Inner projections for two electrons on a 3-sphere

Two electrons on the surface of a 3-sphere in ℝ⁴ have H = −½(∇₁² + ∇₂²) + V, with V = 20/r along the chord r, for unit radius. For a radius of 20 bohr the energy is E/400 hartree. E is the lowest level of symmetry ³Pᵉ, whose states are functions of r times x₁y₂ − x₂y₁.

Bounds are rounded outwards (lower ones down, upper ones up). Gaps come from the printed numbers.

Write the state as f(r) times the free state with orbital momenta 1 and 1. On f, H = 3 + K + V, and means ⟨…⟩ have the weight r⁴(4 − r²)^(3/2) on [0, 2]. Here Krᵏ = ¼k(k + 8) rᵏ − k(k + 3) rᵏ⁻², so Kr = −4/r + (9/4)r, Kr² = −10 + 5r² and Kr³ = −18r + (33/4)r³. Its levels are 0, 5, 12, 21, 32, … ⟨Krᵏ⟩ = 0 and ⟨r⟩ = μ = (4096/945)/π ≈ 1.379680 give ⟨r⁻¹⟩ = (9/16)μ, ⟨r²⟩ = 2, ⟨r³⟩ = (24/11)μ, ⟨r⁴⟩ = 14/3, ⟨r⁵⟩ = (768/143)μ, ⟨r⁶⟩ = 12 and ⟨r⁷⟩ = (2048/143)μ.

Schwarz's inequality gives V ≥ |g⟩⟨g|/⟨g²/V⟩ for any g. Choosing g = (K − ε)f makes this weaker repulsion solvable: it lifts as many of K's levels above ε as the quadratic form G = ⟨fg⟩ + ⟨g²/V⟩ has negative directions. Try f = 1 + 5r, with Kf = −20/r + (45/4)r and 1/V = r/20:
⟨f²⟩ = ⟨1 + 10r + 25r²⟩ = 1 + 10μ + 50 = 51 + 10μ
⟨f Kf⟩ = ⟨−20/r − 100 + (45/4)r + (225/4)r²⟩ = −(45/4)μ − 100 + (45/4)μ + 225/2 = 25/2
⟨rf²⟩ = ⟨r + 10r² + 25r³⟩ = μ + 20 + (600/11)μ = 20 + (611/11)μ
⟨rf Kf⟩ = ⟨−20 − 100r + (45/4)r² + (225/4)r³⟩ = −20 − 100μ + 45/2 + (1350/11)μ = 5/2 + (250/11)μ
⟨r(Kf)²⟩ = ⟨400/r − 450r + (2025/16)r³⟩ = 225μ − 450μ + (6075/22)μ = (1125/22)μ.
So G ≈ 16.028 − 68.182ε + 4.8317ε², negative from 0.239 to 13.872. K's next level is 5, so this proves only E − 3 ≥ 5. This f has the exact cusp, so (K + V)f = 100 + (45/4)r, with mean 14.16523 and variance 5.49. Temple's bound would need a mean below the free level 5.

At ε = 13.566, three levels must be lifted:
f = 1 + 0.73r − 1.4r² + 0.3r³
g = −2.92/r + 0.434 − 13.66068r + 11.9924r² − 1.5948r³
⟨fg⟩ ≈ −1.594
⟨g²/V⟩ ≈ 0.8006;
f = 1 + 2.5r − 5.7r² + 2.3r³
g = −10/r + 43.434 − 69.69r + 48.8262r² − 12.2268r³
⟨fg⟩ ≈ −0.2267
⟨g²/V⟩ ≈ 0.04131;
f = 1 − 21r + 12r² − 23r³
g = 84/r − 133.566 + 651.636r − 102.792r² + 122.268r³
⟨fg⟩ ≈ ⟨84/r − 1897.566 + 4464.522r − 17321.94r² + 13172.55r³ − 18788.76r⁴ + 3831.432r⁵ − 2812.164r⁶⟩ ≈ −83701.40
⟨g²/V⟩ ≈ ⟨352.8/r − 1121.9544 + 6365.7362r − 9567.0942r² + 23631.477r³ − 8331.3815r⁴ + 8495.7328r⁵ − 1256.8172r⁶ + 747.47319r⁷⟩ ≈ 83695.27.
G ≈ [[−0.7934, 0.0163, −0.0610], [0.0163, −0.18539, 0.0174], [−0.0610, 0.0174, −6.13]] is negative definite, so E − 3 ≥ 13.566. Bazley's projection on 1, 2, 4, 8 and 16 of K's eigenfunctions gives 5.000, 12.000, 13.5669511, 13.5669522 and 13.56695316.

Building f from the first n of 1, r, r², …, with Rayleigh–Ritz in the same, encloses E − 3. Gaps are relative to V's shift of this level, about 13.6.
n | lower | upper | gap | time
2 | 11.99 | 13.75 | 13% | 10 ms
3 | 11.99 | 13.58 | 12% | 10 ms
4 | 13.566921 | 13.566994 | 0.00054% | 10 ms
6 | 13.56695327955 | 13.56695327958 | 2.2×10⁻¹⁰% | 20 ms
So 16.56695327955 ≤ E ≤ 16.56695327958.